A Delsarte–Yudin test of a cyclic code of length 15 and dimension 8 over GF(2) as a ground state of exp(−r²) on S¹⁴

N = 256 classical particles lie on the unit sphere in ℝ¹⁵, and r is the chord between two. The energy E sums exp(−r²) over all 32640 pairs, and E₀ is its minimum. The candidate is the sequences of length 15 over GF(2) that obey the linear recurrence with characteristic polynomial z⁸ + z⁷ + z⁶ + z⁴ + 1, with each symbol replaced by ±1 and the whole vector normalized.

Bounds are rounded outwards (lower ones down, upper ones up). Unlike other decimals, differences from a bound (also as percentages) use its printed value, and shares of the slack are rounded so that they add up.

Words that differ in w places have the inner product 1 − (2/15)w. The code is linear, and listing it gives each word's partners as 15 at w = 4, 100 at w = 6, 75 at w = 8, 60 at w = 10, 5 at w = 12.

With t = x·y = 1 − r²/2, a pair has f(t) = exp(2t − 2). The zonal polynomials of S¹⁴ are P₁ = t, P₂ = (15t² − 1)/14, P₃ = (17t³ − 3t)/14, P₄ = (323t⁴ − 102t² + 3)/224, P₅ = (399t⁵ − 190t³ + 15t)/224, P₆ = (3059t⁶ − 1995t⁴ + 285t² − 5)/1344, … Decimals are calculated from unrounded values, and then rounded.
t | partners n | f | P₂ | P₃ | P₄ | P₅
−3/5 | 5 | 0.0407622 | 11/35 | −117/875 | 159/4375 | 99/21875
−1/3 | 60 | 0.06948345 | 1/21 | 5/189 | −11/567 | 1/567
−1/15 | 75 | 0.1184418 | −1/15 | 47/3375 | 577/50625 | −1067/253125
1/5 | 100 | 0.2018965 | −1/35 | −29/875 | −11/4375 | 157/21875
7/15 | 15 | 0.3441538 | 17/105 | 79/3375 | −6161/354375 | −3931/253125
So E/N = ½ Σ n f = 19.30396. The candidate's structure factors S_k = 1 + Σ n P_k are S₁ = 0, S₂ = 0, S₃ = 0, S₄ = 1216/3375, S₅ = 2432/1875, S₆ = 1.1867, so it's a 3-design. Any configuration's S_k are sums of squares, and for h = Σ c_k P_k,
2E/N = 256c₀ − h(1) + Σ n (f − h) + Σ_(k≥1) c_k S_k.
A bound needs h ≤ f and c₁, c₂, … ≥ 0.

In an ideal 5-design, the 255 partners would have Σt = −1, Σt² = 241/15, Σt³ = −1, Σt⁴ = 171/85, Σt⁵ = −1. Gauss quadrature puts them at the roots of 2057t³ + 1785t² − 153t − 105, that is at −0.8867, −0.2306, 0.2496, with weights 1.89, 130.15, 122.96. Let h touch f nearby. The divided differences of f at −4/5, −4/5, −1/4, −1/4, 1/4, 1/4 are
order 0: 0.02732372, 0.02732372, 0.082085, 0.082085, 0.2231302, 0.2231302
order 1: 0.05464744, 0.09956596, 0.16417, 0.2820903, 0.4462603
order 2: 0.08167002, 0.1174619, 0.2358407, 0.32834
order 3: 0.06507613, 0.1127417, 0.1849987
order 4: 0.04539576, 0.0688162
order 5: 0.02230518
Newton's products expand as
t + 4/5 = 4/5 + P₁
(t + 4/5)² = 53/75 + (8/5) P₁ + (14/15) P₂
(t + 4/5)²(t + 1/4) = 17/60 + (517/425) P₁ + (259/150) P₂ + (14/17) P₃
(t + 4/5)²(t + 1/4)² = 15497/102000 + (336/425) P₁ + (96733/57000) P₂ + (147/85) P₃ + (224/323) P₄
(t + 4/5)²(t + 1/4)²(t − 1/4) = 6007/408000 + (19889/129200) P₁ + (133763/228000) P₂ + (12211/10200) P₃ + (2072/1615) P₄ + (32/57) P₅
So h = 0.1544188 + 0.3038057 P₁ + 0.2787159 P₂ + 0.1588029 P₃ + 0.06009881 P₄ + 0.01252221 P₅. The slack f − h = (t + 4/5)²(t + 1/4)²(t − 1/4)² f⁽⁶⁾(ξ)/720 is nonnegative, like every derivative of f. Hence E₀/N ≥ (256c₀ − h(1))/2 ≈ (256 × 0.1544188 − 0.9683643)/2, and
19.2814 ≤ E₀/N ≤ 19.3040.

These bounds differ by 0.0226, which is 5.8% of the 0.392 saved over random positions. Of the slack, 0.3% comes from t = −3/5, 0.5% from t = −1/3, 2.3% from t = −1/15, 0.9% from t = 1/5, 11.8% from t = 7/15, 48.1% from S₄ and 36.1% from S₅. The candidate is not a ground state: numerical descent reaches a verified E/N ≤ 19.2895, which is below the candidate's E/N by 0.0145, or 64% of the gap. So 19.2814 ≤ E₀/N ≤ 19.2895.

Lower degrees give 17.1 (degree 1, contacts at −0.004), 18.40 (degree 2, contacts at −1, 0.059), 19.250 (degree 3, contacts at −0.281, 0.223) and 19.280 (degree 4, contacts at −1, −0.238, 0.247).